Contact forces on a line: energy bounds for AAAABBB with masses 3 : 1

Particles on a continuous line, at zero total momentum, have H = Σpᵢ²/2mᵢ − Σgᵢⱼ δ(xᵢ − xⱼ), with ħ = 1, masses m_A = 3 and m_B = 1, and couplings g_AA = 2, g_AB = 2 and g_BB = 3. Like particles are bosons. Bound the bottom E of the spectrum of AAAABBB, and test its stability.

Bounds given as decimals are rounded outwards (lower ones down, upper ones up), and decimal values of ε down. Percentages come from the printed numbers.

Pairs. If the kinetic energy is shared out as Σaᵢⱼpᵢⱼ², with pᵢⱼ conjugate to xᵢ − xⱼ, each attractive pair contributes at least −g²/4a. With μ the reduced mass, the naive a = 1/(12μ) drops the pairs' overall motion, and Hall and Post's a = (mᵢ + mⱼ)/(2μΣm) does not. Their optimized version also mixes spectators' momenta into each pᵢⱼ (particles are numbered alphabetically). Percentages are gaps to the best upper bound, relative to its size.
The attractive pairs AA, AB and BB get a = (1/18, 1/9, 1/6) and E ≥ 6 × (−18) + 12 × (−9) + 3 × (−27/2) = −513/2 (127%), or a = (2/15, 8/45, 2/15) and E ≥ 6 × (−15/2) + 12 × (−45/8) + 3 × (−135/8) = −1305/8 (44%). With p₁₂ = (p₁ − p₂)/2, p₁₅ = (p₁ − p₅)/2 + (7/34)(p₂ + p₃ + p₄) + (3/17)(p₆ + p₇) and p₅₆ = (p₅ − p₆)/2, the shares can be a = (0.12489, 0.16094, 0.27385), rounded down, and E ≥ −147.3 (30%).

Orderings. Cut space into the orderings of the particles, and split each contact's g into shares y and y′ for the two orderings that meet there. In one ordering, give the particles numbers u that step up by y from left to right. Completing the squares |∂ᵢΨ + 2mᵢuᵢΨ|², with Σmu shifted to 0, absorbs those shares and leaves the energy ε = −2[Σmu² − (Σmu)²/Σm], so E ≥ min ε. One choice is y = g/2. Another is Barta's, 2mᵢuᵢ = −∂ᵢ ln ψ for ψ = exp(−Σκᵢⱼ|xᵢ − xⱼ|) with κ = μg, and then ε is ψ's local energy. Mirror images are counted together.
Here κ = 3 (AA), 3/2 (AB) and 3/2 (BB).
ordering | ε for y = g/2 | 2mu from ψ | its ε
AAAABBB | −579/5 | −27/2, −15/2, −3/2, 9/2, 3, 6, 9 | −213/2
AAABABB | −1657/15 | −27/2, −15/2, −3/2, 0, 15/2, 6, 9 | −108
AAABBAB | −2197/15 | −27/2, −15/2, −3/2, 0, 3, 21/2, 9 | −207/2
AAABBBA | −1011/5 | −27/2, −15/2, −3/2, 0, 3, 6, 27/2 | −93
AABAABB | −111 | −27/2, −15/2, −3, 3/2, 15/2, 6, 9 | −225/2
AABABAB | −596/5 | −27/2, −15/2, −3, 3/2, 3, 21/2, 9 | −108
AABABBA | −2512/15 | −27/2, −15/2, −3, 3/2, 3, 6, 27/2 | −195/2
AABBAAB | −156 | −27/2, −15/2, −3, 0, 9/2, 21/2, 9 | −213/2
AABBABA | −2692/15 | −27/2, −15/2, −3, 0, 9/2, 6, 27/2 | −96
AABBBAA | −231 | −27/2, −15/2, −3, 0, 3, 15/2, 27/2 | −177/2
ABAAABB | −1537/15 | −27/2, −6, −9/2, 3/2, 15/2, 6, 9 | −120
ABAABAB | −1648/15 | −27/2, −6, −9/2, 3/2, 3, 21/2, 9 | −231/2
ABAABBA | −156 | −27/2, −6, −9/2, 3/2, 3, 6, 27/2 | −105
ABABAAB | −1732/15 | −27/2, −6, −9/2, 0, 9/2, 21/2, 9 | −114
ABABABA | −136 | −27/2, −6, −9/2, 0, 9/2, 6, 27/2 | −207/2
ABBAAAB | −2032/15 | −27/2, −6, −3, −3/2, 9/2, 21/2, 9 | −231/2
BAAAABB | −1273/15 | −9, −21/2, −9/2, 3/2, 15/2, 6, 9 | −261/2
BAAABAB | −1372/15 | −9, −21/2, −9/2, 3/2, 3, 21/2, 9 | −126
BAABAAB | −96 | −9, −21/2, −9/2, 0, 9/2, 21/2, 9 | −249/2
Halving is limited by AABBBAA, where u = (0, 1, 2, 7/2, 5, 6, 7) and E ≥ −2[1197/4 − (105/2)²/15] = −231 (104%). Barta's choice is limited by BAAAABB, and gives E ≥ −261/2 (15%).

Best shares. Maximizing min ε, with y + y′ ≥ g at each contact, is a convex problem, whose solution is rounded here. The last column compares its multipliers with the orderings' probabilities in the best one-term trial state, each rounded so that they add up to 1.
ordering | y | ε | probability
AAAABBB | 1, 1, 1, 0.937, 1.5, 1.5 | −113.4 | 0.082 / 0.087
AAABABB | 1, 1, 0.602, 1.063, 1.672, 1.5 | −113.4 | 0.067 / 0.068
AAABBAB | 1, 1, 0.529, 1.5, 0.328, 2.392 | −113.4 | 0.048 / 0.051
AAABBBA | 1, 1, 0.456, 1.5, 1.5, −0.392 | −113.4 | 0.027 / 0.031
AABAABB | 1, 0.246, 1.398, 1, 1.632, 1.5 | −113.4 | 0.065 / 0.065
AABABAB | 1, 0.183, 1.471, 1.303, 0.368, 2.355 | −113.4 | 0.047 / 0.049
AABABBA | 1, 0.118, 1.544, 1.216, 1.5, −0.355 | −113.4 | 0.026 / 0.030
AABBAAB | 1, 0.136, 1.5, 0.697, 1, 2.319 | −113.5 | 0.044 / 0.047
AABBABA | 1, 0.072, 1.5, 0.784, 1.975, −0.319 | −113.4 | 0.024 / 0.028
AABBBAA | 1, 0.025, 1.5, 1.5, 0.025, 1 | −113.5 | 0.010 / 0.013
ABAAABB | −0.123, 1.754, 1, 1, 1.587, 1.5 | −113.4 | 0.075 / 0.072
ABAABAB | −0.178, 1.817, 1, 1.251, 0.413, 2.315 | −113.5 | 0.055 / 0.054
ABAABBA | −0.236, 1.882, 1, 1.162, 1.5, −0.315 | −113.4 | 0.030 / 0.033
ABABAAB | −0.219, 1.864, 0.912, 0.749, 1, 2.276 | −113.4 | 0.050 / 0.052
ABABABA | −0.276, 1.928, 0.838, 0.838, 1.928, −0.276 | −113.5 | 0.014 / 0.016
ABBAAAB | −0.257, 1.5, 1.088, 1, 1, 2.236 | −113.4 | 0.054 / 0.054
BAAAABB | 2.123, 1, 1, 1, 1.523, 1.5 | −113.4 | 0.137 / 0.118
BAAABAB | 2.178, 1, 1, 1.177, 0.477, 2.257 | −113.4 | 0.099 / 0.089
BAABAAB | 2.219, 1, 0.823, 0.823, 1, 2.219 | −113.4 | 0.046 / 0.043
So E ≥ −113.5, and with six decimals in y, E ≥ −113.39 (0.26%, 0.2 s).

Upper bounds. The state exp(−Σ c × gap between neighbours) is continuous if each rate c depends only on the two groups that the gap separates, and an ordering then has weight Π1/c, as does its mirror image.
Barta's ψ has c = 27/2 (A|AAABBB), 9 (B|AAAABB), 21 (AA|AABBB), 39/2 (AB|AAABB), 15 (BB|AAAAB), 45/2 (AAA|ABBB), 24 (AAB|AABB), 45/2 (ABB|AAAB) and 18 (BBB|AAAA), and the weighted mean of its ε gives E ≤ −112.5. Rates (14, 8.5, 22, 20, 15, 23, 24, 23, 18) give −112.70, and a sum of six such terms gives −113.10 (6.6 s).

Result. The same method bounds the fragments, whose energies are the break-up thresholds. For the whole cluster, −113.39 ≤ E ≤ −113.10. The thresholds obey E(AAAABB) ≥ −74.40, E(AAABBB) ≥ −68.25, E(AAAAB) + E(BB) ≥ −49.58 and E(AAABB) + E(AB) ≥ −41.69, and the rest are no lower than the last, so AAAABBB is stable by at least 38.